Sturmian bounds for H₈⁷⁺ as a piece of the simple cubic lattice

Nuclei 1–8, each of charge 1, are fixed at (0,1,0), (1,0,0), (1,1,0), (1,1,1), (2,1,0), (2,1,1), (2,2,1) and (3,1,1), in units of 0.8. An electron in ℝ³, at distances r₁, …, r₈ from them, has H = −½Δ − 1/r₁ − … − 1/r₈ in atomic units. We enclose its ground energy E.

Bounds are rounded outwards (lower ones down, upper ones up), and the ratios Mv/v up for E's lower bound and down for its upper one. Gaps and percentages of −E come from the printed bounds.

The point group Ci makes the sites within {1,8}, {2,7}, {3,6} and {4,5} equivalent. The table gives the distances Rᵢⱼ, the potential of the other charges Zⱼ, and ⟨H⟩ (rounded up) in each nucleus's own 1s orbital. Distances, overlaps and matrices are shown rounded, but used unrounded.
site | to 1 | to 2 | to 3 | to 4 | to 5 | to 6 | to 7 | to 8 | Σ Zⱼ/Rᵢⱼ | 1s energy
1 | 0 | 1.13 | 0.8 | 1.13 | 1.6 | 1.79 | 1.96 | 2.53 | 5.11 | −4.61
2 | 1.13 | 0 | 0.8 | 1.13 | 1.13 | 1.39 | 1.96 | 1.96 | 5.64 | −4.93
3 | 0.8 | 0.8 | 0 | 0.8 | 0.8 | 1.13 | 1.39 | 1.79 | 7.16 | −5.50
4 | 1.13 | 1.13 | 0.8 | 0 | 1.13 | 0.8 | 1.13 | 1.6 | 6.66 | −5.40
Site 3 gives E ≤ −5.50, and merging all 8 units of charge gives E ≥ −32.

In the inner product of −½Δ + k²/2, k/rᵢ = Σₙ Pᵢₙ/n, where Pᵢₙ projects on the n² Sturmians of shell n about site i (hydrogen orbitals, all with exponent k). So H ≥ −k²/2 exactly when K = Σ ZᵢPᵢₙ/n is at most k (Birman–Schwinger). Past shell N, replacing 1/n by 1/(N+1) raises K and gives a lower bound on E, while replacing it by 0 gives an upper bound. As Σₙ Pᵢₙ = 1, either leaves a finite matrix.

For N = 1, K ≤ 4 + ½Σ ZᵢPᵢ₁, and that sum's nonzero eigenvalues are those of Mᵢⱼ = S(Rᵢⱼ)Zⱼ, with the overlap S(R) = (1+kR)e^(−kR). For a positive v, the top one lies between the least and greatest (Mv)ᵢ/vᵢ (Collatz–Wielandt). At k = 4.7, S(0.8) = 0.111, S(1.13) = 0.031, S(1.39) = 0.011, S(1.6) = 0.0046, S(1.79) = 0.0021, S(1.96) = 0.0010 and the rest are under 0.0005. Here are M, with its columns summed over equivalent sites, and a v:
M | 1,8 | 2,7 | 3,6 | 4,5 | v | Mv/v
1 | 1.000 | 0.032 | 0.113 | 0.036 | 2 | 1.312
2 | 0.032 | 1.001 | 0.122 | 0.062 | 2 | 1.370
3 | 0.113 | 0.122 | 1.031 | 0.222 | 4 | 1.315
4 | 0.036 | 0.062 | 0.222 | 1.031 | 3 | 1.392
So K ≤ 4 + 1.392/2 ≤ 4.7, and E ≥ −11.045.
For the upper bound, K ≥ Σ ZᵢPᵢ₁. At k = 2.55, S(0.8) = 0.395, S(1.13) = 0.217, S(1.39) = 0.132, S(1.6) = 0.086, S(1.79) = 0.058, S(1.96) = 0.041 and S(2.53) = 0.012. Here are M, with its columns summed over equivalent sites, and a v:
M | 1,8 | 2,7 | 3,6 | 4,5 | v | Mv/v
1 | 1.012 | 0.258 | 0.453 | 0.303 | 7 | 2.559
2 | 0.258 | 1.041 | 0.528 | 0.434 | 8 | 2.654
3 | 0.453 | 0.528 | 1.217 | 0.791 | 12 | 2.557
4 | 0.303 | 0.434 | 0.791 | 1.217 | 11 | 2.587
So K reaches 2.557 ≥ 2.55, and E ≤ −3.25125.

More shells, with k tuned, give these bounds in interval arithmetic. Only functions invariant under Ci are needed, as the ground state is positive.
N | functions | tail 8/(N+1) | lower | upper | gap/(−E) | time
1 | 4 | 4 | −11.0 | −3.2 | 105% | 20 ms
2 | 20 | 8/3 | −8.00 | −5.41 | 35% | 10 ms
3 | 56 | 2 | −7.57 | −6.73 | 11% | 20 ms
4 | 120 | 8/5 | −7.49 | −7.26 | 3.1% | 30 ms
6 | 364 | 8/7 | −7.464 | −7.432 | 0.43% | 90 ms
8 | 816 | 8/9 | −7.459 | −7.446 | 0.17% | 0.4 s
10 | 1540 | 8/11 | −7.4562 | −7.4497 | 0.087% | 1.9 s
From N = 6 to 10 the gap falls like N^−3.1. The upper bound passes site 3's −5.50 by N = 3. An uncertified Ritz calculation in 380 Gaussians gives −7.4537.

A cut only misprices the weight beyond it. Here, uncertified, are the N = 10 trial state's weights ⟨Pᵢₙ⟩ in percent, the Gaussians' ⟨1/rᵢ⟩ = −∂E/∂Zᵢ, and the same derivative of the N = 2 lower bound.
site | n=1 | 2 | 3 | 4 | 5 | n>5 | ⟨1/rᵢ⟩ | at N=2
1 | 4.0 | 17.4 | 33.9 | 28.3 | 11.1 | 5.3 | 0.824 | 1.11
2 | 9.0 | 28.9 | 38.3 | 18.1 | 3.7 | 2.0 | 1.01 | 1.23
3 | 30.4 | 41.5 | 21.8 | 4.7 | 0.8 | 0.8 | 1.45 | 1.69
4 | 25.7 | 44.8 | 25.2 | 3.0 | 0.7 | 0.6 | 1.39 | 1.57
So ⟨−½Δ⟩ ≈ −7.454 + 2×0.824 + 2×1.01 + 2×1.45 + 2×1.39 ≈ 1.9. Cutting only some sites from 8 shells to 2 drops the lower bound from −7.459 to −7.710 for {1,8} (3.4% of −E), −7.584 for {2,7} (1.7%), −7.496 for {3,6} (0.50%) and −7.486 for {4,5} (0.36%).

Taking one nucleus away, with the others fixed, releases its repulsion less the rise in E:
removed | N | new E | repulsion lost | net energy released
1 | 7 | [−6.694, −6.680] | [5.1073, 5.1074] | [4.331, 4.352]
2 | 7 | [−6.537, −6.520] | [5.6439, 5.6440] | [4.707, 4.732]
3 | 7 | [−6.205, −6.187] | [7.1645, 7.1646] | [5.895, 5.920]
4 | 7 | [−6.210, −6.191] | [6.6605, 6.6606] | [5.395, 5.421]
Losing nucleus 3 provably releases most among these.